A copper complex with 7 nuclei, in a field

An electron spin 1/2 has H = 60 Sᶻ + Σ A S·I (model values, MHz) with 1 × ⁶³Cu (I = 3/2, A = 12), 4 × ³⁵Cl (I = 3/2, A = −4) and 2 × ³⁵Cl (I = 3/2, A = −5). Bound the lowest energy E at M = Sᶻ + Σ Iᶻ = −8, 0 and 5.

Bounds are rounded outwards (lower ones down, upper ones up), and the pieces' minima and the coefficients in Hψ/ψ are rounded down. Gains and percentages come from the printed bounds.

A star of bonds has no sign problem, so by Perron–Frobenius each group's total spin K is maximal in the lowest state, K = (3/2, 6, 3). Give each a piece A S·K + βSᶻ − μm, with m = Sᶻ + Kᶻ. These sum to H − μM if Σβ = 60 + 2μ, and then E ≥ μM + the sum of their minima. Their lower Breit–Rabi levels are −A/4 − μm − ½√(A²(K+½)² + 2Aβm + β²), or AK/2 ± β/2 − μm in the stretched states m = ±(K+½). With μ = 0, β = (60, 0, 0) gives E ≥ −40.470 − 12.000 − 7.500 = −59.97 at every M.

Barta's bound is E ≥ min Hψ/ψ for any ψ > 0, with the off-diagonal elements made negative. View a group as 2K qubits with n up, and take ψ = Π zⁿ. To the diagonal energy, flip-flops add −Σ|A|z(2K − n)/2 with the electron up, and −Σ|A|n/(2z) with it down.

M = −8. The basis state Sᶻ = −1/2, Kᶻ = (3/2, −6, −3) gives E ≤ −(60 + 12×3/2 + 4×6 + 5×3)/2 = −58.5. With μ = −5 the minima are:
  A = 12, β = 87, at m = 1: −3 + 5 − ½√(24² + 2088 + 87²) ≥ −48.580
  A = −4, β = −22, at m = −13/2 (stretched): −12 + 11 − 32.5 ≥ −33.500
  A = −5, β = −15, at m = −7/2 (stretched): −7.5 + 7.5 − 17.5 ≥ −17.500
So E ≥ −48.580 − 33.500 − 17.500 + 40 = −59.58. With z = (4.99, 0.217, 0.258), Hψ/ψ is at least:
  electron up, Σn = 2: −58.398 + 35.94n₁ − 1.566n₂ − 1.855n₃, least at (0, 0, 2): −62.108
  electron down, Σn = 3: −40.5 − 7.203n₁ − 7.217n₂ − 7.19n₃, least at (0, 3, 0): −62.151
So E ≥ −62.151 by Barta. Diagonalizing 16 states certifies [−59.56896, −59.56895], with ⟨Kᶻ⟩ ≈ (1.47, −5.99, −2.99).

M = 0. The basis state Sᶻ = −1/2, Kᶻ = (3/2, 2, −3) gives E ≤ −(60 + 12×3/2 − 4×2 + 5×3)/2 = −42.5. With μ = 1.5 the minima are:
  A = 12, β = 15, at m = 1: −3 − 1.5 − ½√(24² + 360 + 15²) ≥ −21.537
  A = −4, β = 32, at m = −1/2: 1 + 0.75 − ½√(26² + 128 + 32²) ≥ −19.628
  A = −5, β = 16, at m = −1/2: 1.25 + 0.75 − ½√(17.5² + 80 + 16²) ≥ −10.672
So E ≥ −21.537 − 19.628 − 10.672 = −51.837. With z = (2.2, 2.2, 1.8), Hψ/ψ is at least:
  electron up, Σn = 10: −78.9 + 19.2n₁ + 2.4n₂ + 2n₃, least at (0, 4, 6): −57.3
  electron down, Σn = 11: −40.5 − 8.728n₁ + 1.09n₂ + 1.111n₃, least at (3, 8, 0): −57.964
So E ≥ −57.964 by Barta. Diagonalizing 56 states certifies [−48.050, −48.049], with ⟨Kᶻ⟩ ≈ (1.34, 0.09, −1.01).

M = 5. The basis state Sᶻ = −1/2, Kᶻ = (3/2, 6, −2) gives E ≤ −(60 + 12×3/2 − 4×6 + 5×2)/2 = −32. With μ = 2 the minima are:
  A = 12, β = 9, at m = 1: −3 − 2 − ½√(24² + 216 + 9²) ≥ −19.774
  A = −4, β = 35, at m = 5/2: 1 − 5 − ½√(26² − 700 + 35²) ≥ −21.328
  A = −5, β = 20, at m = 1/2: 1.25 − 1 − ½√(17.5² − 100 + 20²) ≥ −12.062
So E ≥ −19.774 − 21.328 − 12.062 + 10 = −43.164. With z = (1.8, 3.9, 3.3), Hψ/ψ is at least:
  electron up, Σn = 15: −135 + 16.8n₁ + 5.8n₂ + 5.75n₃, least at (0, 9, 6): −48.3
  electron down, Σn = 16: −40.5 − 9.334n₁ + 1.487n₂ + 1.742n₃, least at (3, 12, 1): −48.916
So E ≥ −48.916 by Barta. Diagonalizing 40 states certifies [−38.572, −38.571], with ⟨Kᶻ⟩ ≈ (1.29, 3.36, 0.73).

Each bound's distance from the upper end of E's enclosure, relative to that end's gain below the basis state. The last two bounds optimize a log ψ that is quadratic in the n's:
M | gain | pieces | Barta | quadratic, lower | quadratic, upper
−8 | 1.06895 | 1.0% | 242% | −59.56902 (<0.01%) | −59.56893 (<0.01%)
0 | 5.549 | 68% | 179% | −48.96 (16%) | −48.035 (0.25%)
5 | 6.571 | 70% | 157% | −39.40 (13%) | −38.558 (0.20%)